Single positivity conditions for spinless fermions on a graph of five sites and seven bonds

The c are fermion operators, and n = c†c. There are N particles. Enclose the lowest eigenvalue E₀ of
  H = 3n₁n₂ + 3n₁n₃ + 3n₂n₃ + 2n₂n₄ + 2n₂n₅ + 2n₃n₄ + 2n₃n₅ + (c†₁c₂ − c†₁c₃ + c†₂c₃ − c†₂c₄ − c†₂c₅ − c†₃c₄ − c†₃c₅ + h.c.); N = 2

Bounds are rounded outwards (lower ones down, upper ones up). Percentages come from the rounded numbers as printed.

H is unchanged by complex conjugation and the site permutation (4 5). Average the ground state over the group that these generate, and write ≃ between operators that then have equal means. Then H ≃ 2c†₁c₂ − 2c†₁c₃ + 2c†₂c₃ − 4c†₂c₄ − 4c†₃c₄ + 3n₁n₂ + 3n₁n₃ + 3n₂n₃ + 4n₂n₄ + 4n₃n₄. The aim is to write this as a constant plus positive multiples of operators P with ⟨P⟩ ≥ 0. Below, |A|² is A†A. The standard conditions D, Q and G are A†A for A made of cc, c†c† and c†c, while T1 and T2 are A†A + AA† for ccc and c†cc.

With inequalities on single sites and bonds, the operators are
  P₁ = 2 − Σn ≃ 2 − n₁ − n₂ − n₃ − 2n₄ (mean 0)
  P₂ = n₁n₂ (D)
  P₃ = |n₁(1 − n₂) + c†₁c₂|² = n₁ + n₂ − 2n₁n₂ + (c†₁c₂ + h.c.) ≃ n₁ + n₂ + 2c†₁c₂ − 2n₁n₂
  P₄ = n₁n₃ (D)
  P₅ = |n₁(1 − n₃) − c†₁c₃|² = n₁ + n₃ − 2n₁n₃ − (c†₁c₃ + h.c.) ≃ n₁ + n₃ − 2c†₁c₃ − 2n₁n₃
  P₆ = n₂n₃ (D)
  P₇ = (1 − n₂)(1 − n₃) = 1 − n₂ − n₃ + n₂n₃ (Q)
  P₈ = |n₂(1 − n₃) + c†₂c₃|² = n₂ + n₃ − 2n₂n₃ + (c†₂c₃ + h.c.) ≃ n₂ + n₃ + 2c†₂c₃ − 2n₂n₃
  P₉ = n₂n₄ (D)
  P₁₀ = |n₂(1 − n₄) − c†₂c₄|² = n₂ + n₄ − 2n₂n₄ − (c†₂c₄ + h.c.) ≃ n₂ + n₄ − 2c†₂c₄ − 2n₂n₄
  P₁₁ = n₃n₄ (D)
  P₁₂ = |n₃(1 − n₄) − c†₃c₄|² = n₃ + n₄ − 2n₃n₄ − (c†₃c₄ + h.c.) ≃ n₃ + n₄ − 2c†₃c₄ − 2n₃n₄
Then H ≃ 2P₁ + 5P₂ + P₃ + 5P₄ + P₅ + 3P₆ + 2P₇ + P₈ + 8P₉ + 2P₁₀ + 8P₁₁ + 2P₁₂ − 6, so E₀ ≥ −6.

Allowing triangles too, the new operators are
  P₁₃ = |c₁ + c₂ − c₃|² = n₁ + n₂ + n₃ + (c†₁c₂ − c†₁c₃ − c†₂c₃ + h.c.) ≃ n₁ + n₂ + n₃ + 2c†₁c₂ − 2c†₁c₃ − 2c†₂c₃
  P₁₄ = n₁n₂n₃ + (1 − n₁)(1 − n₂)(1 − n₃) = 1 − n₁ − n₂ − n₃ + n₁n₂ + n₁n₃ + n₂n₃ (T1)
  P₁₅ = |c₂ + c₃ − c₄|² = n₂ + n₃ + n₄ + (c†₂c₃ − c†₂c₄ − c†₃c₄ + h.c.) ≃ n₂ + n₃ + n₄ + 2c†₂c₃ − 2c†₂c₄ − 2c†₃c₄
  P₁₆ = n₂n₃n₄ + (1 − n₂)(1 − n₃)(1 − n₄) = 1 − n₂ − n₃ − n₄ + n₂n₃ + n₂n₄ + n₃n₄ (T1)
Then H ≃ 2P₂ + 2P₄ + 2P₉ + 2P₁₁ + P₁₃ + P₁₄ + 2P₁₅ + 2P₁₆ − 3, so E₀ ≥ −3.

For an upper bound, take the state (unnormalized; a ket lists its sites' occupations, and its own creation operators stand in the order of those sites):
  2|11000⟩ + 2|10100⟩ + 5|10010⟩ + 5|10001⟩ − 3|01100⟩ − 3|01010⟩ − 3|01001⟩ + 3|00110⟩ + 3|00101⟩ on sites 1, 2, 3, 4 and 5, with ⟨c†₁c₂⟩ = −36/103, ⟨c†₁c₃⟩ = 36/103, ⟨c†₂c₃⟩ = −14/103, ⟨c†₂c₄⟩ = ⟨c†₂c₅⟩ = ⟨c†₃c₄⟩ = ⟨c†₃c₅⟩ = 19/103, ⟨n₁n₂⟩ = ⟨n₁n₃⟩ = 4/103, ⟨n₂n₃⟩ = ⟨n₂n₄⟩ = ⟨n₂n₅⟩ = ⟨n₃n₄⟩ = ⟨n₃n₅⟩ = 9/103
This gives 2·(−36/103) − 2·(36/103) + 2·(−14/103) − 8·(19/103) = −324/103 from the hopping and 6·(4/103) + 11·(9/103) = 123/103 from the interaction. So ⟨H⟩ = −201/103 ≤ −1.9514.

Hence −3 ≤ E₀ ≤ −1.9514, a gap of 33% of the energy that the trial state gains by hopping (3.146). Numerically (uncertified) E₀ ≈ −1.9659, so the lower bound has 99% of the slack.